A moment bootstrap for the extended Hubbard model on the triangular lattice at n = 4/3

Spin-½ electrons move on an infinite two-dimensional lattice. The bond vectors, in the lattice basis, are (1,0), (0,1), (1,1). Each site has six bonds.

  H = Σ_bonds [−t T_ij + V n_i n_j] + Σ_sites U d_i,

with T_ij = Σ_σ (c†_iσ c_jσ + h.c.), n_i = n_i↑ + n_i↓ and d_i = n_i↑ n_i↓. Here t = 1, V = 1 and U = 4. There are n = 4/3 electrons per site, and e is the ground-state energy per site. Which families of operators raise the lower bound on e most?

Bounds on e are rounded outwards (lower ones down, upper ones up). Gaps and percentages come from the rounded bounds.

For any operators O_a, the matrix ⟨O_a† O_b⟩ is positive semidefinite. The expectation values (moments) of a ground state averaged over the symmetries of H obey this. So the least energy of all symmetric moments that do, and that have the given density, is a lower bound, which a sum of squares certifies. Sites are named by position, so 10 is the site at (1,0). The equation of motion
  [c↑(11), H] = −[c↑(00) + c↑(01) + c↑(10) + c↑(12) + c↑(21) + c↑(22)] + 4 n↓(11) c↑(11) + [n(00) + n(01) + n(10) + n(12) + n(21) + n(22)] c↑(11)
suggests which O to try.

Positive density matrices on single bonds, kept throughout, give e ≥ 2.1597. At that optimum the amplitudes g = ⟨c†_i↑ c_j↑⟩ around a site have Σg² = 6 × 0.33276² ≈ 0.664, above Pauli's limit ⟨n↑⟩(1 − ⟨n↑⟩) = 0.667 × 0.333 ≈ 0.222. Operators are taken from windows: those of radius 0 to 3, counted in bonds, around the site 00 hold 1, 7, 19 and 37 sites. Taking as O every c_i and c†_i in the largest window gives 4.4135. That optimum has Σg² = 6 × 0.132² ≈ 0.105. The site is empty, spin up, spin down or doubly occupied with probabilities 0.167, 0.1665, 0.1665 and 0.500, for which Cauchy–Schwarz allows 0.1665(√0.167 + √0.500)² ≈ 0.207. Adding b_iσ = (2n_i,−σ − 1)c_iσ gives 4.4644. With windows of radius 0, 1, 2 and 3 this bound is 2.1597, 4.2567, 4.4055 and 4.4644.

Upper bounds come from trial states. Uncorrelated sites, filled at random so as to minimize just the on-site terms, have energy 20/3. A Hartree–Fock state in a doubled cell (local spins up to 0.16, hardly any net spin) gives e ≤ 5.4534. Separate strips holding 5/6 of the bonds, in matrix-product states of bond dimension 50, give e ≤ 5.5271. A gap is the distance from a lower bound to 5.4534, relative to the energy 20/3 − 5.4534 ≈ 1.2133 gained over the uncorrelated sites.

Each round now tries every remaining family and keeps the best. One-site operators fill the window of radius 2, and the others that of radius 1, which has 12 bonds. Here a pair i, j is a bond; a triple i, j, k is any three connected sites; l is two bonds from i; ñ_i = n_i − 1; S is the spin. Adjoints and all spin components are included. The 4-site ρ is the density matrix of the sites 00 01 10 11. A ground state also has ⟨[H, O]⟩ = 0, which is tried for number-conserving O of low degree whose equation needs no new moments. Trials above a size limit were skipped. Each entry is the rise of the rounded lower bound, in percent of the distance 0.9890 from 4.4644 to the upper bound, and 0 stands for anything under 0.05.
family | new moments at first | round 1 | round 2 | round 3 | round 4
{n_i, n_i², S_i, c†_i c_j} | 77 | 49.0 | 4.5 | 1.3 | 0.1
{c_i c_i, c_i c_j} | 30 | 7.7 | 0 | 1.1 | 0.1
ñ_i c_j | 78 | 59.9 | kept | kept | kept
S_i c_j | 88 | 0.2 | 4.7 | 3.7 | kept
c†_i c_j c_j | 79 | 1.2 | 0.1 | 1.0 | not tried
S_i S_j | 16 | 0 | 0 | 0 | 0
S_i b_j | 88 | 2.9 | 0.4 | 0.7 | not tried
c†_i c_j c_k | 720 | 0 | 5.9 | kept | kept
c_i c_l | 15 | 0 | 0 | 0 | 0
S_i c_l | 107 | 0 | 0.2 | 0.5 | not tried
4-site ρ | 261 | 49.4 | 2.3 | 1.0 | 0.1
⟨[H, O]⟩ = 0 | 0 | no equations | no equations | 0.2 | 0
Once ñ_i c_j is in, the gain from c†_i c_j c_k grows from 0% to 5.9%. Once ñ_i c_j is in, the gain from S_i c_j grows from 0.2% to 4.7%. Most of what 4-site ρ offered in round 1 is also supplied by ñ_i c_j. Most of what {n_i, n_i², S_i, c†_i c_j} offered in round 1 is also supplied by ñ_i c_j.

In the ladder each row adds to those above it. The last columns are some uncertified means at one optimum. Sums and limits use their unrounded values.
added | moments | largest matrix | seconds for this solve alone | lower bound | gap | d_i | T_ij | n_i n_j | S_i·S_j | Σg² | its Cauchy–Schwarz limit
bonds only | 10 | 4 | <0.1 | 2.1597 | 271% | 0.424 | 1.331 | 1.486 | −0.115 | 0.664 | 0.220
c_i | 24 | 37 | <0.1 | 4.4135 | 86% | 0.500 | 0.529 | 1.333 | 0.000 | 0.105 | 0.207
b_i | 52 | 74 | 0.1 | 4.4644 | 82% | 0.482 | 0.524 | 1.370 | −0.028 | 0.103 | 0.215
ñ_i c_j | 130 | 98 | 0.4 | 5.0566 | 33% | 0.378 | 0.489 | 1.671 | −0.094 | 0.090 | 0.197
c†_i c_j c_k | 881 | 224 | 11 | 5.1146 | 28% | 0.374 | 0.489 | 1.695 | −0.046 | 0.090 | 0.194
S_i c_j | 987 | 248 | 15 | 5.1509 | 25% | 0.379 | 0.487 | 1.698 | −0.026 | 0.089 | 0.198
{n_i, n_i², S_i, c†_i c_j} | 1027 | 248 | 22 | 5.1523 | 25% | 0.381 | 0.489 | 1.699 | −0.026 | 0.090 | 0.199

From the bound 5.1523 after round 4, leaving out c_i costs 0.1893; b_i costs 0.0885; ñ_i c_j costs 0.0851; S_i c_j costs 0.0251; c†_i c_j c_k costs 0.0219; {n_i, n_i², S_i, c†_i c_j} costs 0.0014.

The gap 0.3011 of the best bound splits among the terms of H by the difference of their uncertified means:
term | coefficient per site | mean in the bound | in the best trial state | part of the gap
d_i | 4 | 0.381 | 0.418 | 0.148
T_ij | −3 | 0.489 | 0.480 | 0.027
n_i n_j | 3 | 1.699 | 1.741 | 0.126

Result: 5.1523 ≤ e ≤ 5.4534, a gap of 25%.